An electron in a hard sphere with a trigonal field

In atomic units and without spin, H = ½p² + 9(x³ − 3xy²) in the continuum ball r < 1, with ψ = 0 at its wall. Enclose E, the lowest level with L_z ≡ 1 mod 3 and even parity in z. Levels are counted within that sector.

Bounds are rounded outwards (lower ones and floors down, upper ones up). Gaps come from the printed numbers.

Split off U = 9(x³ − 3xy²), which is at least −9 in the ball. The rest separates, and local energies bound its first levels:
level | orbital (m) | at least | with U = −9
1 | 2p (1) | 10.09 | 1.09
2 | 3d (−2) | 16.60 | 7.60
3 | 4f (1) | 24.41 | 15.41
4 | 3p (1) | 29.83 | 20.83

Try f = r(1 − r)Y(1, 1), where Y(ℓ, m) are normalized spherical harmonics with Condon–Shortley signs.
  (x³ − 3xy²)Y(1, 1) = r³[−(6√5/35)Y(2, −2) − (4√105/105)Y(4, 4) + (2√15/105)Y(4, −2)], and ⟨r³⟩ = 7/24.
With ⟨½p²⟩ = 21/2, E ≤ 10.5, and the variance is 32.77. Temple's bound E ≥ ⟨H⟩ − variance/(ρ − ⟨H⟩) needs a floor ρ under level 2 but above ⟨H⟩, and 7.60 is too low.

To raise it, replace U by sU − 9(1 − s), so that every level rises with s. A floor ρ for one level then stays valid at larger s. There, each negative root of (H − ρ)v = μ(H − ρ)²v in a basis gives a floor ρ + 1/μ for one of the levels below (Lehmann). With 225 polynomials, and each s chosen beforehand from their Ritz values:
s | floor used | new floors, from level 1 | seconds, given the matrices
0.55 | 20.83 for level 4 | 5.98, 12.56, 20.33 | 0.01
1 | 20.33 for level 3 | 9.90, 16.61 | 0.01
With ρ = 16.61 as the floor for level 2, the single function f gives about 10.500 − 32.77/6.11, so E ≥ 5.1. Two orthogonal functions, each normalized, do better:
function | row of H | row of H² | coefficient
r(1 − r)Y(1, 1) | 10.500, 2.711 | 143.02, 219.90 | 20
r(1 − r)(r − 5/8)Y(1, 1) | 2.711, 32.700 | 219.90, 1600.30 | −3
That mixture has ⟨H⟩ ≈ 4168.98/409 ≈ 10.193, ⟨H²⟩ ≈ 45222.7/409 ≈ 110.57 and variance 6.67, so 9.1 ≤ E ≤ 10.2.

Lehmann's lower bound is Temple's for the best mixture. Here it and Ritz's upper bound use polynomials in r, x, y and z that vanish at the wall, and Δ ≈ 6.71 is the distance to level 2.
degree | functions | Lehmann from 16.61 | Ritz | gap/Δ | seconds, given the matrices
2 | 1 | 5.1 | 10.6 | 0.82 | 0.003
3 | 3 | 9.19 | 10.05 | 0.13 | 0.003
4 | 6 | 9.71 | 9.96 | 0.037 | 0.003
5 | 11 | 9.815 | 9.912 | 0.014 | 0.003
6 | 18 | 9.8995 | 9.9020 | 3.7e-4 | 0.003
8 | 39 | 9.90095 | 9.90159 | 9.5e-5 | 0.004
10 | 72 | 9.9015470 | 9.9015505 | 5.2e-7 | 0.006
The first floor, 7.60, is below E itself.

The best function has ⟨x³ − 3xy²⟩ ≈ −0.0429 (f has 0), and its largest weights are 0.9772 on Y(1, 1), 0.0206 on Y(2, −2), 0.0020 on Y(4, 4), 7.9e-5 on Y(4, −2) and 5.9e-5 on Y(3, 1) (uncertified).

Scaling the applied field:
factor | steps in s | level 2's floor before | after | lower | upper
0.1 | 1 | 15.70 | 16.60 | 10.0934 | 10.0935
0.3 | 1 | 13.90 | 16.60 | 10.0778 | 10.0779
0.7 | 1 | 10.30 | 16.61 | 10.0002 | 10.0003
1 | 2 | 7.60 | 16.61 | 9.9015 | 9.9016
1.3 | 2 | 4.90 | 16.61 | 9.7685 | 9.7686